Does a stack of four dielectric layers reflect at every angle up to 90°?

An infinite stack of period 1 has thicknesses d = 0.5, 0.1, 0.1 and 0.3 and permittivities ε = 20, 4, 12.5 and 16. Let ν be the period over the vacuum wavelength, and λ = (2πν)². Light that has angle θ in vacuum obeys −(p u′)′ = λ w u, with p = 1 and w = ε − sin²θ for TE waves, or p = 1/ε and w = 1 − sin²θ/ε for TM waves. The first gap runs from ν₁ to ν₂. Is any frequency in it for both polarizations and all θ ≤ 90°?

Bounds are rounded outwards (lower ones down, upper ones up). Percentages come from the printed numbers.

As θ grows w falls, so by min–max every edge rises, and only ν₂ at 0° and ν₁ at 90° matter. At 0° the two polarizations have the same bands, so start there with TE. The edges are the two lowest antiperiodic eigenvalues λⱼ = 1/xⱼ, and by Hadamard's theorem the period's transfer matrix has (2 + tr T)/4 = Π(1 − λxⱼ). A layer with r = d/p, m = wd and φ² = λrm multiplies (u, pu′) by [[cos φ, r sin φ/φ], [−λm sin φ/φ, cos φ]]. The running product T is a power series with exact rational coefficients, shown here cut short and rounded:

through layer | r | m | T₁₁ | T₁₂ | T₂₁ | T₂₂
1 | 0.5 | 10 | 1 − 2.5λ + 1.0417λ² | 0.5 − 0.41667λ | −10λ + 8.3333λ² | 1 − 2.5λ + 1.0417λ²
2 | 0.1 | 0.4 | 1 − 3.52λ + 1.9317λ² | 0.6 − 0.67733λ | −10.4λ + 9.536λ² | 1 − 2.72λ + 1.2597λ²
3 | 0.1 | 1.25 | 1 − 4.6225λ + 3.1277λ² | 0.7 − 0.98892λ | −11.65λ + 14.612λ² | 1 − 3.5325λ + 2.2927λ²
4 | 0.3 | 4.8 | 1 − 8.8375λ + 11.765λ² | 1 − 2.6247λ | −16.45λ + 46.340λ² | 1 − 7.6125λ + 10.476λ²

The full, unrounded product has
(2 + tr T)/4 ≈ 1 − 4.1125 λ + 5.560085 λ² − 2.993243 λ³ + 0.8602983 λ⁴ − 0.1534763 λ⁵ + …

The xⱼ are the Green's operator's eigenvalues, all positive, and Newton's identities give its traces sₙ = Σ xⱼⁿ:
s₁ = Σr Σm/4 = 1×16.45/4 = 4.1125
s₂ ≈ 4.1125 s₁ − 5.560085 × 2 ≈ 5.792486
s₃ ≈ 4.1125 s₂ − 5.560085 s₁ + 2.993243 × 3 ≈ 9.935478
s₄ ≈ 4.1125 s₃ − 5.560085 s₂ + 2.993243 s₁ − 0.8602983 × 4 ≈ 17.52146
s₅ ≈ 4.1125 s₄ − 5.560085 s₃ + 2.993243 s₂ − 0.8602983 s₁ + 0.1534763 × 5 ≈ 31.38262

Since x₁ ≤ s₁, ν₁ ≥ 0.0784 (Lyapunov, Krein). The ratio sₙ/sₙ₋₁ bounds x₁ from below, being a weighted mean of the xⱼ. Likewise the roots of (s₃ − xs₂)(s₅ − xs₄) = (s₄ − xs₃)² are Ritz values, and bound x₁ and x₂ from below. From these s₂ to s₅, x² − 2.77044x + 1.72710 ≈ 0, so x₁ ≥ 1.8230 and x₂ ≥ 0.947. Each leaves less of s₅ for the other: x₁⁵ + x₂⁵ ≤ s₅, with x₂ ≤ x₁, gives x₁ ≤ 1.9825 and x₂ ≤ 1.63. The exact traces confirm all four. Without rounding, in terms of ν = 1/(2π√x), and ending at other traces, against a true gap of about 0.01724 (uncertified, from the roots of 2 + tr T):

last trace | ν₁ | ν₂ | share of the gap proved
1 | ≥ 0.0784 | ≥ 0.110 | none
2 | [0.102, 0.135] | ≥ 0.122 | none
3 | [0.108, 0.122] | ≥ 0.122 | none
4 | [0.1112, 0.1197] | [0.123, 0.344] | 19.1%
5 | [0.1130, 0.1179] | [0.124, 0.164] | 35.4%
6 | [0.1148, 0.1159] | [0.1294, 0.1362] | 78.3%
7 | [0.11523, 0.11536] | [0.13199, 0.13297] | 96.5%
8 | [0.115281, 0.115294] | [0.13245, 0.13259] | 99.5%
9 | [0.1152866, 0.1152879] | [0.132515, 0.132533] | 99.9%

For TM at 90°:

through layer | r | m | T₁₁ | T₁₂ | T₂₁ | T₂₂
1 | 10 | 0.475 | 1 − 2.375λ + 0.94010λ² | 10 − 7.9167λ | −0.475λ + 0.37604λ² | 1 − 2.375λ + 0.94010λ²
2 | 0.4 | 0.075 | 1 − 2.58λ + 1.1271λ² | 10.4 − 9.0187λ | −0.55λ + 0.56167λ² | 1 − 3.14λ + 1.5733λ²
3 | 1.25 | 0.092 | 1 − 3.325λ + 1.9913λ² | 11.65 − 13.566λ | −0.642λ + 0.832415λ² | 1 − 4.1543λ + 2.6024λ²
4 | 4.8 | 0.28125 | 1 − 7.0816λ + 9.0006λ² | 16.45 − 42.450λ | −0.92325λ + 2.2642λ² | 1 − 8.1059λ + 10.035λ²

The full, unrounded product has
(2 + tr T)/4 ≈ 1 − 3.79687 λ + 4.75891 λ² − 2.37922 λ³ + 0.635845 λ⁴ − 0.105568 λ⁵ + …

s₁ = Σr Σm/4 = 16.45×0.92325/4 = 3.796865625
s₂ ≈ 3.79687 s₁ − 4.75891 × 2 ≈ 4.89839
s₃ ≈ 3.79687 s₂ − 4.75891 s₁ + 2.37922 × 3 ≈ 7.66727
s₄ ≈ 3.79687 s₃ − 4.75891 s₂ + 2.37922 s₁ − 0.635845 × 4 ≈ 12.2908
s₅ ≈ 3.79687 s₄ − 4.75891 s₃ + 2.37922 s₂ − 0.635845 s₁ + 0.105568 × 5 ≈ 19.9467

From these s₂ to s₅, x² − 2.4468x + 1.3208 ≈ 0, so x₁ ≥ 1.6428 and x₂ ≥ 0.803. Then x₁ ≤ 1.8135 and x₂ ≤ 1.52. The exact traces confirm all four. Without rounding, in terms of ν = 1/(2π√x), and ending at other traces, against a true gap of about 0.01518:

last trace | ν₁ | ν₂ | share of the gap proved
1 | ≥ 0.0816 | ≥ 0.115 | none
2 | [0.106, 0.141] | ≥ 0.127 | none
3 | [0.113, 0.128] | ≥ 0.127 | none
4 | [0.1163, 0.1256] | [0.128, 0.384] | 15.8%
5 | [0.1181, 0.1242] | [0.129, 0.178] | 31.6%
6 | [0.1204, 0.1221] | [0.1330, 0.1411] | 71.8%
7 | [0.12109, 0.12131] | [0.1357, 0.1370] | 94.8%
8 | [0.121182, 0.121204] | [0.13628, 0.13644] | 99.3%
9 | [0.1211906, 0.1211928] | [0.136358, 0.136379] | 99.9%

So ν₁ at 90° lies in [0.1211906, 0.1211928] for TM, and nine traces likewise put it in [0.11847, 0.11848] for TE, against [0.132515, 0.132533] for ν₂ at 0°. Hence 0.1211928 < ν < 0.132515 is in the gap throughout, which is 66% of the gap proved at 0°.